Checking a proposed bound for the Majorana–Hubbard model on a sawtooth ring of four triangles

The γᵢ are Hermitian, with γᵢγⱼ + γⱼγᵢ = 2δᵢⱼ, and act on 16 states, of both fermion parities. A string is a Hermitian product such as iγ₁γ₂, and squares to 1. A bound on the lowest eigenvalue E₀ is claimed by adding the numbered lines. Is the proof sound, and is the claim true?
  H = −2iγ₁γ₂ − iγ₁γ₃ − iγ₁γ₇ − 2iγ₁γ₈ − 2iγ₂γ₃ − 2iγ₃γ₄ − iγ₃γ₅ − 2iγ₄γ₅ − 2iγ₅γ₆ − iγ₅γ₇ − 2iγ₆γ₇ − 2iγ₇γ₈ − γ₁γ₃γ₅γ₇
    (1) −iγ₁γ₇ − iγ₃γ₅ − γ₁γ₃γ₅γ₇ ≥ −1, as the strings commute, and their product keeps the three terms from all being negative
    (2) −2iγ₁γ₂ − iγ₁γ₃ − 2iγ₂γ₃ − 2iγ₃γ₄ ≥ −√13, as these anticommute
    (3) −2iγ₄γ₅ ≥ −2
    (4) −2iγ₅γ₆ − iγ₅γ₇ − 2iγ₆γ₇ ≥ −3, as these anticommute
    (5) −2iγ₁γ₈ − 2iγ₇γ₈ ≥ −2√2, as these anticommute
    Claim: E₀ ≥ −6 − 2√2 − √13

Proved bounds are rounded outwards (lower ones down, upper ones up). Percentages come from the rounded numbers as printed.

Line by line:
(1) (−iγ₁γ₇)(−iγ₃γ₅) = −γ₁γ₃γ₅γ₇, so when the first two terms are negative the third is positive. The cheapest term to give up leaves −1.
(2) iγ₁γ₂ and iγ₃γ₄ commute, and leave the cross term 2(−2iγ₁γ₂)(−2iγ₃γ₄) = −8γ₁γ₂γ₃γ₄. The square is 13 − 8γ₁γ₂γ₃γ₄, so the minimum is −√21, not −√13.
(3) (−2iγ₄γ₅)² = 4, so the minimum is −2.
(4) (−2iγ₅γ₆ − iγ₅γ₇ − 2iγ₆γ₇)² = 9, so the minimum is −3.
(5) (−2iγ₁γ₈ − 2iγ₇γ₈)² = 8, so the minimum is −2√2.
The left sides add up to H. With line (2) corrected, the argument proves only E₀ ≥ −1 − √21 − 2 − 3 − 2√2 = −6 − 2√2 − √21 ≥ −13.4111, against the claimed −6 − 2√2 − √13 ≈ −12.4340.

For an upper bound, start from the state with iγ₁γ₂ = iγ₃γ₄ = iγ₅γ₆ = iγ₇γ₈ = 1. With c = cos θ and s = sin θ, U = exp(iθG/2) has U†PU = cP + i·sPG if P anticommutes with G. Apply U in turn for
  G = iγ₂γ₈, c₁ = 15/17, s₁ = 8/17
  G = iγ₂γ₄, c₂ = 15/17, s₂ = 8/17
  G = iγ₄γ₆, c₃ = 4/5, s₃ = 3/5
  G = iγ₆γ₈, c₄ = 12/13, s₄ = 5/13
Only products of the fixed strings have nonzero means in the starting state, so ⟨iγ₁γ₂⟩ = c₁c₂ = 225/289, ⟨iγ₁γ₃⟩ = ⟨iγ₁γ₇⟩ = ⟨iγ₃γ₅⟩ = ⟨iγ₅γ₇⟩ = ⟨γ₁γ₃γ₅γ₇⟩ = 0, ⟨iγ₁γ₈⟩ = s₁c₄ + c₁s₂s₃s₄ = 1992/3757, ⟨iγ₂γ₃⟩ = s₂ = 8/17, ⟨iγ₃γ₄⟩ = c₂c₃ = 12/17, ⟨iγ₄γ₅⟩ = s₃ = 3/5, ⟨iγ₅γ₆⟩ = c₃c₄ = 48/65, ⟨iγ₆γ₇⟩ = s₁s₂s₃c₄ + c₁s₄ = 8679/18785, ⟨iγ₇γ₈⟩ = c₁c₄ − s₁s₂s₃s₄ = 2868/3757. This gives ⟨H⟩ = −2·(225/289) − 2·(1992/3757) − 2·(8/17) − 2·(12/17) − 2·(3/5) − 2·(48/65) − 2·(8679/18785) − 2·(2868/3757) ≤ −10.0981. That does not contradict the claim.

On any set of mutually anticommuting strings P, Σ⟨P⟩² ≤ 1, because the operator Σ⟨P⟩P has the mean Σ⟨P⟩² and squares to that same number. These inequalities can be added with weights. The weighted sets
  3 × {iγ₁γ₃, iγ₂γ₃, iγ₃γ₄, iγ₃γ₅}
  3 × {iγ₃γ₅, iγ₄γ₅, iγ₅γ₆, iγ₅γ₇}
  1 × {iγ₁γ₂, iγ₂γ₃, γ₁γ₃γ₅γ₇}
  1 × {iγ₃γ₄, iγ₄γ₅, γ₁γ₃γ₅γ₇}
  1 × {iγ₅γ₆, iγ₆γ₇, γ₁γ₃γ₅γ₇}
  3 × {iγ₁γ₂, iγ₁γ₃, iγ₁γ₇, iγ₁γ₈}
  3 × {iγ₁γ₇, iγ₅γ₇, iγ₆γ₇, iγ₇γ₈}
  1 × {iγ₁γ₈, iγ₇γ₈, γ₁γ₃γ₅γ₇}
add up to 4⟨iγ₁γ₂⟩² + 6⟨iγ₁γ₃⟩² + 6⟨iγ₁γ₇⟩² + 4⟨iγ₁γ₈⟩² + 4⟨iγ₂γ₃⟩² + 4⟨iγ₃γ₄⟩² + 6⟨iγ₃γ₅⟩² + 4⟨iγ₄γ₅⟩² + 4⟨iγ₅γ₆⟩² + 6⟨iγ₅γ₇⟩² + 4⟨iγ₆γ₇⟩² + 4⟨iγ₇γ₈⟩² + 4⟨γ₁γ₃γ₅γ₇⟩² ≤ 16. By Cauchy–Schwarz, with each squared coupling divided by its coefficient in that sum,
  ⟨H⟩² ≤ 16·(4/4 + 1/6 + 1/6 + 4/4 + 4/4 + 4/4 + 1/6 + 4/4 + 4/4 + 1/6 + 4/4 + 4/4 + 1/4) = 428/3,
so E₀ ≥ −11.9444. The claim is true, though its proof was not sound.

Hence −11.9444 ≤ E₀ ≤ −10.0981, a gap of 18% of the trial energy's depth below the spectrum's mean (at 0). Numerically (uncertified) E₀ ≈ −10.8708, so the lower bound has 58% of the slack.